The Neumann gap of a polyomino of 23 squares

· · · · A · ·
· · · · B C D
· · · E F G ·
· · H I J K ·
L M N O P Q ·
R S T U V · ·
· · · W · · ·

With ∂ψ/∂n = 0 on the boundary of these 23 unit squares, the continuum −∇² has λ₁ = 0. Bound λ₂. Where is its eigenfunction steepest?

Bounds are rounded outwards (lower ones down, upper ones up). Widths come from the printed bounds.

Let m be the mean of ψ on a square. Over adjacent pairs, Σ(m − m′)² ≤ ∫|∇ψ|², and the variance within the squares is at most ∫|∇ψ|²/π². Adding the variances between and within them gives 1/λ₂ ≤ 1/a + 1/π², where a is the gap of the squares' graph Laplacian.

Dropping CG, FJ, GK, NO, OP, PQ, RS, ST, TU and UV leaves a tree. Join every pair of squares by its path. By Cauchy–Schwarz, 23/a is at most the largest total length of the paths through one link.

link | smaller side | sizes | each side's summed distances to it | total length
EI | ABCDEFG | 7, 16 | 15, 39 | 7×16 + 16×15 + 7×39 = 625
HI | HLMNRST | 7, 16 | 15, 39 | 7×16 + 16×15 + 7×39 = 625
EF | ABCDFG | 6, 17 | 9, 55 | 6×17 + 17×9 + 6×55 = 585
HN | LMNRST | 6, 17 | 9, 55 | 6×17 + 17×9 + 6×55 = 585
IJ | JKPQV | 5, 18 | 6, 50 | 5×18 + 18×6 + 5×50 = 448
BF | ABCD | 4, 19 | 4, 73 | 4×19 + 19×4 + 4×73 = 444
MN | LMRS | 4, 19 | 4, 73 | 4×19 + 19×4 + 4×73 = 444
IO | OUW | 3, 20 | 3, 55 | 3×20 + 20×3 + 3×55 = 285
BC | CD | 2, 21 | 1, 93 | 2×21 + 21×1 + 2×93 = 249
LM | LR | 2, 21 | 1, 93 | 2×21 + 21×1 + 2×93 = 249
OU | UW | 2, 21 | 1, 75 | 2×21 + 21×1 + 2×75 = 213
JK | KQ | 2, 21 | 1, 71 | 2×21 + 21×1 + 2×71 = 205
JP | PV | 2, 21 | 1, 71 | 2×21 + 21×1 + 2×71 = 205
CD | D | 1, 22 | 0, 114 | 22 + 114 = 136
LR | R | 1, 22 | 0, 114 | 22 + 114 = 136
UW | W | 1, 22 | 0, 96 | 22 + 96 = 118
AB | A | 1, 22 | 0, 95 | 22 + 95 = 117
MS | S | 1, 22 | 0, 95 | 22 + 95 = 117
KQ | Q | 1, 22 | 0, 92 | 22 + 92 = 114
PV | V | 1, 22 | 0, 92 | 22 + 92 = 114
FG | G | 1, 22 | 0, 80 | 22 + 80 = 102
NT | T | 1, 22 | 0, 80 | 22 + 80 = 102

So a ≥ 23/625 and λ₂ ≥ 0.0366. The full Laplacian has the diagonal (1, 3, 3, 1, 2, 4, 3, 2, 4, 4, 3, 2, 3, 4, 4, 4, 2, 2, 3, 3, 4, 2, 1). With 0.153 taken off it, the pivots are 0.847, 1.67, 2.25, 0.402, 1.85, 2.37, 0.878, 1.85, 2.49, 2.03, −0.323, 1.85, 2.31, 3.22, 4.99, 5.73, 3.02, 1.16, 0.939, 0.748, 1.69, 1.21, 0.041. Only K's is negative, so a > 0.153 and λ₂ ≥ 0.150. From above, try a bilinear ψ with these corner values:

  ·   ·   ·   ·  22  22   ·   ·
  ·   ·   ·   ·  20  20  21  22
  ·   ·   ·   7  12  16  19  22
  ·   ·  −5   1   6  10  12   ·
−21 −19 −11  −5   0   5   6   ·
−22 −19 −15  −9  −4   0   4   ·
−22 −20 −16 −10  −7  −4   ·   ·
  ·   ·   ·  −9 −10   ·   ·   ·

Summed from A to W, ∫|∇ψ|² = (24 + 256 + 82 + 34 + 366 + 312 + 292 + 432 + 366 + 304 + 196 + 40 + 256 + 312 + 246 + 244 + 120 + 40 + 102 + 222 + 124 + 148 + 28)/6 = 2273/3, ∫ψ² = (15888 + 10528 + 13036 + 15892 + 1704 + 4512 + 7456 + 1116 + 192 + 1144 + 2548 + 14782 + 9340 + 3756 + 852 + 124 + 564 + 15520 + 11076 + 5736 + 2086 + 580 + 2926)/36 = 70679/18 and ∫ψ = 1. Without its mean, ψ gives λ₂ ≤ 0.193. On triangles of diameter h, Crouzeix–Raviart elements with Liu's correction, and conforming linear ones, give these lower and upper bounds:

h | edges | lower | upper | width/upper | time
1 | 152 | 0.164 | 0.193 | 15% | 8 ms
1/2 | 580 | 0.170 | 0.182 | 6.6% | 20 ms
1/4 | 2264 | 0.1737 | 0.1779 | 2.4% | 40 ms
1/8 | 8944 | 0.1748 | 0.1765 | 0.96% | 0.3 s (also bounding λ₃ to λ₆)

As the last mesh also gives λ₃ ≥ 0.437, the level is simple. An accurate trial state spends these percentages of its kinetic energy in each square, uncertified:

 ·  ·  ·  ·  1  ·  ·
 ·  ·  ·  ·  5  2  1
 ·  ·  ·  7  8  6  ·
 ·  ·  7  9  7  4  ·
 1  6  8  6  6  2  ·
 1  3  4  3  3  ·  ·
 ·  ·  · <1  ·  ·  ·

F, I and N take 25% of it, on 13% of the area.